The ground-state spin of Fe₆Mn₄ as a 10-site fragment of the face-centred cubic lattice

Sites 1, 2, 4, 5, 8, 9 are Fe³⁺ (s = 5/2); sites 3, 6, 7, 10 are Mn³⁺ (s = 2). H = Σ J Sᵢ·Sⱼ over 13 bonds (model values, cm⁻¹):
J = 30 on 1–3, 2–6, 3–4, 3–8, 5–6, 6–9, 7–8, 9–10
J = 10 on 1–4, 2–5, 4–5, 4–8, 5–9
Without diagonalizing, which total spin from 0 to 23 has the least energy E(S)? M is the total Sᶻ.

Bounds, including those in the coupled state's steps, are rounded outwards (lower ones down, upper ones up). Differences and the percentage come from the printed bounds.

Lieb–Mattis fails on the loop 1–3–4–1, with its 3 antiferromagnetic bonds. A best collinear state turns 2, 3, 5, 7, 9 down and frustrates 1–4, 2–5, 4–8, 5–9, for an energy −1512.5 + 2×250 = −1012.5 and |M| = 0.

S(A) sums the spins on the sites A, and a ⊗ b → c gives the sizes of two spins and of their sum. In a coupled state Sᵢ acts as gᵢS(A) (projection theorem), with g = 1 at first. Joining A to B adds the energy K times the product S(A)·S(B), where K = Σ J gᵢgⱼ over the bonds between them:
  Align S(1,8) to 5: g = 1/2.
  Align S(2,9) to 5: g = 1/2.
  S(1,8) with S₇, 5 ⊗ 2 → 3: product (12 − 30 − 6)/2 = −12, K = 30×(1/2) = 15, energy −180; g scales by (30 − 12)/12 = 3/2 and −1/2.
  S(2,9) with S₁₀, 5 ⊗ 2 → 3: product (12 − 30 − 6)/2 = −12, K = 30×(1/2) = 15, energy −180; g scales by (30 − 12)/12 = 3/2 and −1/2.
  S(2,9,10) with S₅, 3 ⊗ 5/2 → 11/2: product (35.75 − 12 − 8.75)/2 = 7.5, K = 2×10×(3/4) = 15, energy 112.5; g scales by (12 + 7.5)/35.75 = 6/11 and 5/11.
  S(1,7,8) with S₄, 3 ⊗ 5/2 → 11/2: product (35.75 − 12 − 8.75)/2 = 7.5, K = 2×10×(3/4) = 15, energy 112.5; g scales by (12 + 7.5)/35.75 = 6/11 and 5/11.
  S(2,5,9,10) with S₆, 11/2 ⊗ 2 → 7/2: product (15.75 − 35.75 − 6)/2 = −13, K = 2×30×(9/22) + 30×(5/11) = 420/11, energy −5460/11; g scales by (35.75 − 13)/15.75 = 13/9 and −4/9.
  S(1,4,7,8) with S(2,5,6,9,10), 11/2 ⊗ 7/2 → 2: product (6 − 35.75 − 15.75)/2 = −22.75, K = 10×(5/11)×(65/99) = 3250/1089, energy < −67.89; g scales by (35.75 − 22.75)/6 = 13/6 and −7/6.
  S(1,2,4…10) with S₃, 2 ⊗ 2 → 0: product (0 − 6 − 6)/2 = −6, K = 2×30×(39/44) + 30×(65/66) = 910/11, energy −5460/11.
So min E ≤ −2×180 + 2×112.5 − 2×5460/11 − 67.89 < −1195.6, with S = 0. A matrix-product state certifies E(0) ≤ −1260.3. Any sector with a lower bound above that is out.

Split H − 85M into solvable pieces, whose minima add up to a lower bound. M′ is a piece's own M:
  14 S₁·S₃ − 35M′ is least at 5/2 ⊗ 2 → 3/2: 14×(−5.5) − 35×(3/2) = −129.5; likewise S₂·S₆
  10 S₃·S₈ is least at 2 ⊗ 5/2 → 1/2: 10×(−7) = −70; likewise S₆·S₉
  10 S₄·S₅ − 35M′ is least at 5/2 ⊗ 5/2 → 3: 10×(−2.75) − 35×3 = −132.5
  30 S₇·S₈ − 75M′ is least at 2 ⊗ 5/2 → 3/2: 30×(−5.5) − 75×(3/2) = −277.5; likewise S₉·S₁₀
  4 S₃·S(4,8) is least at 2 ⊗ 5 → 3: 4×(−12) = −48; likewise S₆·S(5,9)
  6 S₃·S(1,4,8) is least at 2 ⊗ 15/2 → 11/2: 6×(−17) = −102; likewise S₆·S(2,5,9)
  5 S(1,3,4)² − 40M′ is least at spin 3: 5×12 − 40×3 = −60; likewise S(2,5,6)²
  5 S(3,4,8)² − 10M′ is least at spin 0: 5×0 − 10×0 = 0; likewise S(5,6,9)²
Bonds in several pieces get their full J: 14 + 10 + 6 = 30 on 1–3; 2×10 + 6 + 4 = 30 on 3–4, 3–8 (and bonds equivalent by symmetry). The pieces' fields total 40 + 35 = 75 on 1, 2; 40 + 35 + 10 = 85 on 3, 4, 5, 6; 75 on 7, 10; 75 + 10 = 85 on 8, 9. The field missing on single spins costs at most 2×10×(5/2) + 2×10×2 = 90. Subtract the squares' s(s+1) terms, 470. The sum is −2×129.5 − 2×70 − 132.5 − 2×277.5 − 2×48 − 2×102 − 2×60 − 90 − 470 = −2066.5, so at M = S, E(S) ≥ −2066.5 + 85S. That reaches −1260.3 at S ≈ 9.48, and excludes S ≥ 10.

A moment bound minimizes ⟨H⟩ requiring only ⟨O†O⟩ ≥ 0 for spin polynomials O of a given degree (at degree 3, scalars and vectors on connected sites), and that S² acts as S(S+1) in the moments used. Optimality adds two facts about a sector's lowest state: ⟨[H, Sᵢ·Sⱼ×Sₖ]⟩ = 0, and ⟨[O, [H, O]]⟩ ≥ 0 for O = Σ c Sᵢ·Sⱼ. Certified bounds on E(S) (costs are for S = 0), with a dash where one wasn't run:
S | multiplets | degree 1 (25 moments, <0.1 s) ≥ | degree 2 (560, 0.4 s) ≥ | + optimality (560, 0.7 s) ≥ | + degree 3 (1694, 3 s) ≥ | trial ≤
0 | 41,200 | −1499.8 | −1272.9 | −1269.7 | −1261.9 | −1260.3
1 | 119,340 | −1499.8 | −1273.0 | −1270.3 | −1262.5 | −1258.9
2 | 185,400 | −1499.8 | −1272.6 | −1270.1 | −1262.4 | −1257.2
3 | 233,500 | −1497.5 | −1270.0 | −1267.6 | −1259.6 | –
4 | 260,520 | −1482.9 | −1256.1 | – | – | –
5 | 266,360 | −1458.0 | −1231.8 | – | – | –
6 | 253,626 | −1427.2 | −1199.2 | – | – | –
7 | 226,854 | −1390.5 | −1158.9 | – | – | –
8 | 191,495 | −1347.5 | −1110.7 | – | – | –
9 | 152,915 | −1298.0 | −1054.3 | – | – | –
The spins not listed are already excluded.

Degree 1 removes none; degree 2 removes S = 4 to 9; optimality removes none; degree 3 removes S = 3. E(0) is enclosed to 1.6 cm⁻¹ (0.13% of 1260.3). The bounds don't decide among S = 0, 1 and 2. The trial energy for S = 1 is 1.4 cm⁻¹ above that for 0, and E(1) is enclosed to 3.6.

Uncertified, symmetrized ⟨Sᵢ·Sⱼ⟩ at S = 0 in the last relaxation (trial state in brackets), for one bond of each symmetry class: −5.51 (−5.51) on 1–3, 0.84 (0.96) on 1–4, −3.17 (−3.23) on 3–4, −4.92 (−4.93) on 3–8, −7.86 (−7.83) on 4–5, 0.71 (0.83) on 4–8, −6.63 (−6.63) on 7–8.